Moment bounds for two spin-3/2 ions joined by a ligand at 100°

The cluster has eight orbitals and 10 electrons, with model parameters in eV:
- ions A and B: orbitals d₁, d₂ and d₃ at ε = −6.8; U = 5, J = 0.8
- ligand L: orbitals x and y at ε = −6; U = 3, J = 0.6
Each atom has Σ εᵢnᵢ + U Σ nᵢ↑nᵢ↓, plus Kanamori's (U − 5J/2)nᵢnⱼ − 2J Sᵢ·Sⱼ + J(c†ᵢ↑c†ᵢ↓cⱼ↓cⱼ↑ + h.c.) for each pair of its orbitals. The hopping −t Σσ (c†ᵢσ cⱼσ + h.c.) has t = 0.61 for A(d₁)–L(x); t = −0.61 for B(d₁)–L(x); t = 0.51 for A(d₁)–L(y) and B(d₁)–L(y); t = −0.1 for A(d₁)–B(d₁).

E(S) is this finite model's lowest energy with total spin S, measured from −37.2 eV, the rounded minimum without hopping. Do high-degree operators on single atoms or bilinears between atoms give the better lower bound?

Bounds are rounded outwards (lower ones down, upper ones up). Gaps and percentages come from the printed numbers, and those marked ≤ are rounded up.

Writing n(s) for n electrons with spin s, the interacting atoms have these lowest energies at and near their fillings:
- A and B: 2(0) at −9.4; 2(1) at −11; 3(1/2) at −10.2; 3(3/2) at −12.6; 4(0) at −6; 4(1) at −7.6
- L: 2(0) at −9.6; 2(1) at −10.8; 3(1/2) at −12; 4(0) at −12

Without hopping, a lowest state has 3(3/2) on A, 4(0) on L and 3(3/2) on B, at −12.6 − 12 − 12.6. With it, numerical eigenvectors give E(0) ≤ −0.24813, E(1) ≤ −0.24792, E(2) ≤ −0.24751 and E(3) ≤ −0.2469. For certified lower bounds we minimize ⟨H⟩ over symmetric moments that make ⟨X†Y⟩ positive semidefinite for X and Y in one list for the whole cluster, in a state annihilated by Σnᵢ − 10, by the total Sᶻ − S and S⁺, and by operators that lead to an impossible sector. The list always has 1, c, c† and the bilinears within each atom.

One route adds the bilinears between atoms, which gives the D, Q and G conditions. The other makes each interacting atom's density matrix positive, and adds the spin-½ parts of its cubic operators c†cc and quintic ones c†c†ccc, with adjoints, in which just one orbital, a hopping one, appears an odd number of times. For example, with A's orbitals numbered in order, the commutator of c₁↑ with that atom's energy is −6.8c₁↑ + 5n₁↓c₁↑ + 2.6n₂↑c₁↑ + 3.4n₂↓c₁↑ − 0.8S⁻₂c₁↓ + 0.8c†₁↓c₂↓c₂↑ + 2.6n₃↑c₁↑ + 3.4n₃↓c₁↑ − 0.8S⁻₃c₁↓ + 0.8c†₁↓c₃↓c₃↑. Spin dressing adds Sᶻc↑ + S⁻c↓, with an ion's spin and another atom's hopping electron.

constraints | moments for each S | seconds | E(0) ≥ | E(1) ≥ | E(2) ≥ | gap/|E(0)|
atomic density matrices | 125, 249, 249 | 1.1 | −0.402 | −0.360 | −0.3047 | 62%
those + cubic | 245, 489, 489 | 2.2 | −0.2541 | −0.2538 | −0.2522 | 2.4%
those + cubic + quintic | 885, 1769, 1769 | 28 | −0.2535 | −0.2532 | −0.2515 | 2.2%
DQG | 159, 364, 364 | 1.3 | −0.24831 | −0.24804 | −0.24753 | 0.073%
DQG + atomic density matrices | 201, 447, 447 | 3.2 | −0.24830 | −0.24803 | −0.24753 | 0.069%
both routes | 921, 1887, 1887 | 30 | −0.24817 | −0.24803 | −0.24753 | 0.016%
both + spin dressing | 1124, 2343, 2343 | 52 | −0.24815 | −0.24796 | −0.24753 | ≤0.01%

For the singlet, which hopping takes down to −0.248 eV, DQG ends within 0.18 meV, while the atomic route leaves 5.37 meV. These are some uncertified optimal moments for S = 0, each rounded on its own, where a hop is Σσ (c†c + h.c.).

mean of | first row | with cubic | DQG | last row | trial state, symmetrized
electrons in A(d₁) | 1.000 | 1.009 | 1.023 | 1.023 | 1.023
electrons in A(d₂) | 1.010 | 1.008 | 1.000 | 1.000 | 1.000
electrons in L(x) | 1.999 | 1.972 | 1.974 | 1.974 | 1.974
electrons in L(y) | 1.962 | 1.979 | 1.980 | 1.980 | 1.980
electrons in B(d₁) | 1.000 | 1.009 | 1.023 | 1.023 | 1.023
electrons in B(d₂) | 1.010 | 1.008 | 1.000 | 1.000 | 1.000
spin squared on A | 3.715 | 3.706 | 3.709 | 3.709 | 3.709
spin squared on B | 3.715 | 3.706 | 3.709 | 3.709 | 3.709
hop A(d₁)–L(x) | 0.009 | 0.231 | 0.220 | 0.222 | 0.222
hop A(d₁)–L(y) | 0.388 | 0.207 | 0.202 | 0.200 | 0.200
hop A(d₁)–B(d₁) | −1.923 | −0.085 | −0.070 | −0.061 | −0.061
hop L(x)–B(d₁) | −0.009 | −0.231 | −0.220 | −0.222 | −0.222
spin product of A and B | −3.700 | −3.687 | −3.692 | −3.692 | −3.692

Scaling every hopping changes the comparison as follows.

S | factor | E(S) ≤ | with cubic | gap | DQG | gap
0 | 0.25 | −0.015996 | −0.01611 | 0.71% | −0.016040 | 0.28%
0 | 0.5 | −0.06352 | −0.06424 | 1.1% | −0.06366 | 0.22%
0 | 2 | −0.9203 | −0.9806 | 6.6% | −0.9218 | 0.16%
0 | 4 | −3.0328 | −3.465 | 14% | −3.0468 | 0.46%
1 | 0.25 | −0.015962 | −0.01610 | 0.86% | −0.015983 | ≤0.14%
1 | 0.5 | −0.063420 | −0.06421 | 1.2% | −0.063480 | 0.095%
1 | 2 | −0.92077 | −0.9759 | 6.0% | −0.92172 | 0.10%
1 | 4 | −3.0374 | −3.443 | 13% | −3.0457 | 0.27%
2 | 0.25 | −0.015893 | −0.01603 | 0.86% | −0.015895 | ≤0.02%
2 | 0.5 | −0.063207 | −0.06392 | 1.1% | −0.063208 | ≤0.01%
2 | 2 | −0.92158 | −0.9564 | 3.8% | −0.92162 | ≤0.01%
2 | 4 | −3.04645 | −3.288 | 7.9% | −3.04676 | ≤0.02%